Three-index conditions on a few orbitals: cycloheptatriene (C₇H₈), (8e, 8o)

The model geometry is Cs, with these bond lengths in Å: C1–C2 1.35; C1–C7, C2–C3 1.44; C3–C4, C6–C7 1.34; C4–C5, C5–C6 1.50; C1–H1, C2–H2 1.08; C3–H3, C7–H8 1.08; C4–H4, C6–H7 1.08; C5–H5 1.09; C5–H6 1.09. Angles: C6–C5–C4 104°, C3–C4–C5 121°, C2–C3–C4 125°, H5–C5–C4 112°, H6–C5–C4 110°, H4–C4–C5 118°, H3–C3–C4 119°, H2–C2–C3 116°. Dihedrals: C6–C5–C4–C3 −71°, H4–C4–C5–C6 110°, H3–C3–C4–C5 −173°, H2–C2–C3–C4 −154°, C2–C3–C4–C5 about 9°, H5–C5–C4–C3 about 168°, H6–C5–C4–C3 about 47°. H is the Coulomb Hamiltonian of 8 electrons in the 8 natural orbitals of a ¹A′ CASSCF/6-31G solution, with 21 inner orbitals (12 a′, 9 a″) kept full. This finite model is defined by its integrals in double precision, and its lower bounds say nothing about the continuum.

Orbitals (Cs labels; main atomic weights):
1 (a′): σ(C5–H5); C5 2p 46%, H5 1s 44%
2 (a′): π(C–C); C1/C2 2p 45%, C3/C7 2p 34%
3 (a″): π(C3–C4, C6–C7); C3/C7 2p 56%, C4/C6 2p 38%
4 (a′): π(C1–C2); C1/C2 2p 48%, C4/C6 2p 38%
5 (a″): π*(C–C); C1/C2 2p 45%, C4/C6 2p 43%
6 (a′): π*(C3–C4, C6–C7); C3/C7 2p 54%, C4/C6 2p 40%
7 (a″): π*(C–C); C1/C2 2p 49%, C3/C7 2p 32%
8 (a′): σ*(C5–H5); H5 1s 53%, C5 2p 31%

The determinant Φ with occupations |22220000⟩ lies at −269.5781 hartree. E is H's lowest singlet eigenvalue, in millihartree (mEh) from there, and −E will be called the correlation energy. On which orbitals must T1 and T2′ be imposed to mend the DQG lower bound?

Energy bounds are rounded outwards (lower ones down, upper ones up). The gaps and percentages that follow come from the printed numbers.

⟨H⟩ is linear in the one- and two-electron density matrices (the moments), so its minimum under conditions that every state obeys is a lower bound, here certified in interval arithmetic. The minimizing moments are called the optimum. With annihilators a, occupations n = a†a and their total N, ⟨B†B⟩ ≥ 0 for any linear combination B of monomials aa (D), a†a† (Q) or a†a (G). For aaa (T1) or a†aa (T2), the three-electron terms cancel in ⟨B†B + BB†⟩ ≥ 0. T2′ is ⟨B†B + CC†⟩ ≥ 0, where C is of type a†aa and B adds single annihilators to it. The moments are spin-invariant, and obey the sum rules ⟨X(N − 8)⟩ = ⟨XS_z⟩ = 0 for X = 1 or a†a.

Full CI (900 ¹A′ functions) gives a state Ψ with the leading weights |22220000⟩ 0.862, |22111100⟩ 0.024, |22202000⟩ 0.020, |21211010⟩ 0.019, |22020200⟩ 0.011, |21120110⟩ 0.0092 and occupations 1.982, 1.938, 1.906, 1.885, 0.122, 0.090, 0.059, 0.018. Ψ proves E ≤ −103.5760 and is numerically exact, so a lower bound's gap to that is its own slack. DQG gives E ≥ −110.31 in 0.2 s, a gap of 6.734 mEh, or 6.5% of the correlation energy.

Restricted to k orbitals, T1 and T2′ are matrices with one row for each operator, or k(2k² − k + 1) spin-adapted rows. The DQG optimum, with (uncertified) occupations 1.982, 1.934, 1.902, 1.879, 0.123, 0.096, 0.065, 0.018, violates them by over 10⁻⁵ on 12 of the 28 pairs, 51 of the 56 triples and 70 of the 70 quadruples of orbitals. An eigenvalue is the least value of a condition's mean square over B with coefficients of norm 1. Each line below adds the conditions on one of the most violated sets to DQG, or on all sets of a size at once, as separate matrices.
orbitals | rows | lowest eigenvalue | E ≥ | DQG gap closed
{4,5} | 14 | −0.012 | −110.22 | 1.3%
{2,7} | 14 | −0.0020 | −110.30 | 0.1%
{2,4,5} | 48 | −0.016 | −110.14 | 2.5%
{4,5,7} | 48 | −0.014 | −110.15 | 2.4%
{3,4,5} | 48 | −0.014 | −110.17 | 2.1%
{2,4,5,7} | 116 | −0.019 | −109.53 | 12%
{3,4,5,6} | 116 | −0.018 | −109.76 | 8.2%
{2,4,5,6} | 116 | −0.018 | −110.00 | 4.6%
{3,4,5,7} | 116 | −0.017 | −110.00 | 4.6%
all pairs | 392 | – | −110.21 | 1.5%
all triples | 2688 | – | −109.82 | 7.3%
all quadruples | 8120 | – | −108.05 | 34%

Now grow the best of those quadruples, 2 [π(C–C)], 4 [π(C1–C2)] and 5, 7 [π*(C–C)], by adding each time the orbital that exposes the lowest eigenvalue. The DQG optimum violates T1 on the set. Take B₁ = a₇↑a₅↓a₄↑ and B₂ = a₇↑a₅↑a₄↓ (braces are anticommutators).
rounded mean of | Ψ | DQG
{B₁†, B₁} = n₄↑n₅↓n₇↑ + (1−n₄↑)(1−n₅↓)(1−n₇↑) = 1 − n₄↑ − n₅↓ − n₇↑ + n₄↑n₅↓ + n₄↑n₇↑ + n₅↓n₇↑ | 0.0195 | 0.0103
{B₂†, B₂} = n₄↓n₅↑n₇↑ + (1−n₄↓)(1−n₅↑)(1−n₇↑) | 0.0115 | 0.0046
{B₁†, B₂} = [n₇↑ + (1−n₇↑)]a†₄↑a†₅↓a₅↑a₄↓ = a†₄↑a†₅↓a₅↑a₄↓ | 0.0065 | 0.0092
In the last column the cross term's size exceeds the Cauchy–Schwarz limit √(0.0103×0.0046) = 0.0069. For B = B₁ − B₂, ⟨B†B + BB†⟩ = 0.0103 + 0.0046 − 2×0.0092 = −0.0035, against 0.0180 in Ψ.
The DQG optimum violates T2′ on the set. Take B₁ = n₄↑a₅↑, B₂ = n₄↓a₅↑ and B₃ = a†₄↓a₅↓a₄↑.
rounded mean of | Ψ | DQG
{B₁†, B₁} = n₄↑n₅↑ + n₄↑(1−n₅↑) = n₄↑ | 0.9423 | 0.9397
{B₂†, B₂} = n₄↓n₅↑ + n₄↓(1−n₅↑) | 0.9423 | 0.9397
{B₃†, B₃} = n₄↑(1−n₄↓)n₅↓ + (1−n₄↑)n₄↓(1−n₅↓) | 0.0210 | 0.0066
{B₁†, B₂} = n₄↑n₄↓n₅↑ + n₄↑n₄↓(1−n₅↑) = n₄↑n₄↓ | 0.9148 | 0.9240
{B₁†, B₃} = −a†₄↓a₅↓a₄↑a†₄↑a†₅↑a₄↑ = a†₄↓a†₅↑a₅↓a₄↑ | 0.0065 | 0.0092
{B₂†, B₃} = −a†₄↓a†₅↑a₄↓a†₄↓a₅↓a₄↑ = −a†₄↓a†₅↑a₅↓a₄↑ | −0.0065 | −0.0092
For B = B₁ − B₂ − 2B₃, the last column gives ⟨B†B + BB†⟩ = 0.9397 + 0.9397 + 4×0.0066 − 2×0.9240 − 4×0.0092 − 4×0.0092 = −0.0158, against 0.0870 in Ψ. With 116 rows on {2,4,5,7} (0.2 s), E ≥ −109.53: 12% of the DQG gap is closed.

Adding orbital 1, 3, 6 or 8 would expose an eigenvalue of −0.0051, −0.012, −0.0093 or −0.0041, so 3 [π(C3–C4, C6–C7)] is next. The previous optimum violates T1 on the enlarged set. Take B₁ = a₅↑a₄↑a₃↑, B₂ = a₇↑a₃↑a₂↑ and B₃ = a₇↑a₅↑a₂↑.
rounded mean of | Ψ | optimum
{B₁†, B₁} = n₃↑n₄↑n₅↑ + (1−n₃↑)(1−n₄↑)(1−n₅↑) = 1 − n₃↑ − n₄↑ − n₅↑ + n₃↑n₄↑ + n₃↑n₅↑ + n₄↑n₅↑ | 0.01248 | 0.01319
{B₂†, B₂} = n₂↑n₃↑n₇↑ + (1−n₂↑)(1−n₃↑)(1−n₇↑) | 0.01178 | 0.01286
{B₃†, B₃} = n₂↑n₅↑n₇↑ + (1−n₂↑)(1−n₅↑)(1−n₇↑) | 0.00809 | 0.00602
{B₁†, B₂} = −[n₃↑ + (1−n₃↑)]a†₄↑a†₅↑a₇↑a₂↑ = −a†₄↑a†₅↑a₇↑a₂↑ | 0.01123 | 0.01276
{B₁†, B₃} = −[n₅↑ + (1−n₅↑)]a†₃↑a†₄↑a₇↑a₂↑ = −a†₃↑a†₄↑a₇↑a₂↑ | −0.00096 | −0.00236
{B₂†, B₃} = [n₂↑n₇↑ − (1−n₂↑)(1−n₇↑)]a†₃↑a₅↑ = −(1 − n₂↑ − n₇↑)a†₃↑a₅↑ | 0.00013 | 0.00049
For B = 2B₁ − 2B₂ + B₃, the last column gives ⟨B†B + BB†⟩ = 4×0.01319 + 4×0.01286 + 0.00602 − 8×0.01276 − 4×0.00236 − 4×0.00049 = −0.00326, against 0.01093 in Ψ.
The previous optimum violates T2′ on the enlarged set. Take B₁ = a†₄↓a₅↑a₃↑, B₂ = a†₃↓a₅↑a₄↑, B₃ = a†₃↓a₅↑a₂↑ and B₄ = a†₂↓a₅↑a₃↑.
rounded mean of | Ψ | optimum
{B₁†, B₁} = n₃↑(1−n₄↓)n₅↑ + (1−n₃↑)n₄↓(1−n₅↑) = n₄↓ − n₃↑n₄↓ + n₃↑n₅↑ − n₄↓n₅↑ | 0.0494 | 0.0415
{B₂†, B₂} = (1−n₃↓)n₄↑n₅↑ + n₃↓(1−n₄↑)(1−n₅↑) | 0.0238 | 0.0259
{B₃†, B₃} = n₂↑(1−n₃↓)n₅↑ + (1−n₂↑)n₃↓(1−n₅↑) | 0.0204 | 0.0175
{B₄†, B₄} = (1−n₂↓)n₃↑n₅↑ + n₂↓(1−n₃↑)(1−n₅↑) | 0.0270 | 0.0139
{B₁†, B₂} = −[n₅↑ + (1−n₅↑)]a†₃↑a†₃↓a₄↓a₄↑ = −a†₃↑a†₃↓a₄↓a₄↑ | −0.0150 | −0.0202
{B₁†, B₃} = −[n₅↑ + (1−n₅↑)]a†₃↑a†₃↓a₄↓a₂↑ = −a†₃↑a†₃↓a₄↓a₂↑ | −0.0079 | −0.0044
{B₁†, B₄} = −[n₃↑n₅↑ − (1−n₃↑)(1−n₅↑)]a†₂↓a₄↓ = (1 − n₃↑ − n₅↑)a†₂↓a₄↓ | −0.0129 | −0.0079
{B₂†, B₃} = [(1−n₃↓)n₅↑ − n₃↓(1−n₅↑)]a†₄↑a₂↑ = −(n₃↓ − n₅↑)a†₄↑a₂↑ | −0.0033 | −0.0018
{B₂†, B₄} = [n₅↑ + (1−n₅↑)]a†₂↓a†₄↑a₃↓a₃↑ = a†₂↓a†₄↑a₃↓a₃↑ | −0.0079 | −0.0044
{B₃†, B₄} = −[n₅↑ + (1−n₅↑)]a†₂↑a†₂↓a₃↓a₃↑ = −a†₂↑a†₂↓a₃↓a₃↑ | −0.0094 | −0.0125
For B = B₁ + B₂ + 2B₃ + 2B₄, the last column gives ⟨B†B + BB†⟩ = 0.0415 + 0.0259 + 4×0.0175 + 4×0.0139 − 2×0.0202 − 4×0.0044 − 4×0.0079 − 4×0.0018 − 4×0.0044 − 8×0.0125 = −0.0214, against 0.0296 in Ψ. With 230 rows on {2,3,4,5,7} (0.3 s), E ≥ −107.92: 35% of the DQG gap is closed.

Adding orbital 1, 6 or 8 would expose an eigenvalue of −0.0058, −0.015 or −0.0051, so 6 [π*(C3–C4, C6–C7)] is next. The previous optimum violates T1 on the enlarged set. Take B₁ = a₆↓a₆↑a₄↑, B₂ = a₆↑a₅↑a₃↓ and B₃ = a₇↑a₅↑a₂↓, with {B₁†, B₃} = 0.
rounded mean of | Ψ | optimum
{B₁†, B₁} = n₄↑n₆↑n₆↓ + (1−n₄↑)(1−n₆↑)(1−n₆↓) = 1 − n₄↑ − n₆↑ − n₆↓ + n₄↑n₆↑ + n₄↑n₆↓ + n₆↑n₆↓ | 0.0498 | 0.0487
{B₂†, B₂} = n₃↓n₅↑n₆↑ + (1−n₃↓)(1−n₅↑)(1−n₆↑) | 0.0109 | 0.0100
{B₃†, B₃} = n₂↓n₅↑n₇↑ + (1−n₂↓)(1−n₅↑)(1−n₇↑) | 0.0088 | 0.0076
{B₁†, B₂} = −[n₆↑ + (1−n₆↑)]a†₄↑a†₆↓a₅↑a₃↓ = −a†₄↑a†₆↓a₅↑a₃↓ | −0.0121 | −0.0167
{B₂†, B₃} = [n₅↑ + (1−n₅↑)]a†₃↓a†₆↑a₇↑a₂↓ = a†₃↓a†₆↑a₇↑a₂↓ | −0.0073 | −0.0080
For B = B₁ + 2B₂ + 2B₃, the last column gives ⟨B†B + BB†⟩ = 0.0487 + 4×0.0100 + 4×0.0076 − 4×0.0167 − 8×0.0080 = −0.0117, against 0.0218 in Ψ.
The previous optimum violates T2′ on the enlarged set. Take B₁ = a†₃↓a₇↑a₄↑, B₂ = a†₆↓a₇↑a₅↑, B₃ = a†₇↓a₆↑a₅↑ and B₄ = a†₇↓a₇↑a₆↑, with {B₁†, B₃} = 0.
rounded mean of | Ψ | optimum
{B₁†, B₁} = (1−n₃↓)n₄↑n₇↑ + n₃↓(1−n₄↑)(1−n₇↑) = n₃↓ − n₃↓n₄↑ − n₃↓n₇↑ + n₄↑n₇↑ | 0.0365 | 0.0382
{B₂†, B₂} = n₅↑(1−n₆↓)n₇↑ + (1−n₅↑)n₆↓(1−n₇↑) | 0.0219 | 0.0185
{B₃†, B₃} = n₅↑n₆↑(1−n₇↓) + (1−n₅↑)(1−n₆↑)n₇↓ | 0.0111 | 0.0134
{B₄†, B₄} = n₆↑n₇↑(1−n₇↓) + (1−n₆↑)(1−n₇↑)n₇↓ | 0.0137 | 0.0128
{B₁†, B₂} = [n₇↑ + (1−n₇↑)]a†₄↑a†₆↓a₅↑a₃↓ = a†₄↑a†₆↓a₅↑a₃↓ | 0.0121 | 0.0167
{B₁†, B₄} = [n₇↑ + (1−n₇↑)]a†₄↑a†₇↓a₆↑a₃↓ = a†₄↑a†₇↓a₆↑a₃↓ | −0.0013 | −0.0009
{B₂†, B₃} = −[n₅↑ + (1−n₅↑)]a†₇↑a†₇↓a₆↓a₆↑ = −a†₇↑a†₇↓a₆↓a₆↑ | −0.0080 | −0.0114
{B₂†, B₄} = −[n₇↑ + (1−n₇↑)]a†₅↑a†₇↓a₆↓a₆↑ = −a†₅↑a†₇↓a₆↓a₆↑ | −0.0079 | −0.0068
{B₃†, B₄} = −[n₆↑(1−n₇↓) − (1−n₆↑)n₇↓]a†₅↑a₇↑ = −(n₆↑ − n₇↓)a†₅↑a₇↑ | −0.0026 | −0.0039
For B = B₁ − 2B₂ − 2B₃ − B₄, the last column gives ⟨B†B + BB†⟩ = 0.0382 + 4×0.0185 + 4×0.0134 + 0.0128 − 4×0.0167 + 2×0.0009 − 8×0.0114 − 4×0.0068 − 4×0.0039 = −0.0204, against 0.0304 in Ψ. With 402 rows on {2,3,4,5,6,7} (0.6 s), E ≥ −104.329: 89% of the DQG gap is closed.

Adding orbital 1 or 8 would expose an eigenvalue of −0.0089 or −0.0080, so 1 [σ(C5–H5)] is next. With 644 rows on {1,2,3,4,5,6,7} (1.6 s), E ≥ −104.025: 93% of the DQG gap is closed.

Orbital 8 [σ*(C5–H5)] comes last. With 968 rows on {1,2,3,4,5,6,7,8} (3.8 s), E ≥ −103.7400: 98% of the DQG gap is closed, and 0.1640 mEh (0.16% of the correlation energy) is left.

Leaving one orbital out loses part of the full gain, from DQG to T1 and T2′ on all orbitals:
orbital | occupation in Ψ | E ≥ | share of the full gain lost
1 [σ(C5–H5)] | 1.982 | −104.074 | 5.1%
2 [π(C–C)] | 1.938 | −107.16 | 52%
3 [π(C3–C4, C6–C7)] | 1.906 | −107.62 | 59%
4 [π(C1–C2)] | 1.885 | −107.03 | 50%
5 [π*(C–C)] | 0.122 | −107.05 | 50%
6 [π*(C3–C4, C6–C7)] | 0.090 | −107.56 | 58%
7 [π*(C–C)] | 0.059 | −107.32 | 54%
8 [σ*(C5–H5)] | 0.018 | −104.025 | 4.3%

So 6 of the 8 orbitals, with 42% of the rows, bring 91% of what all 8 gain.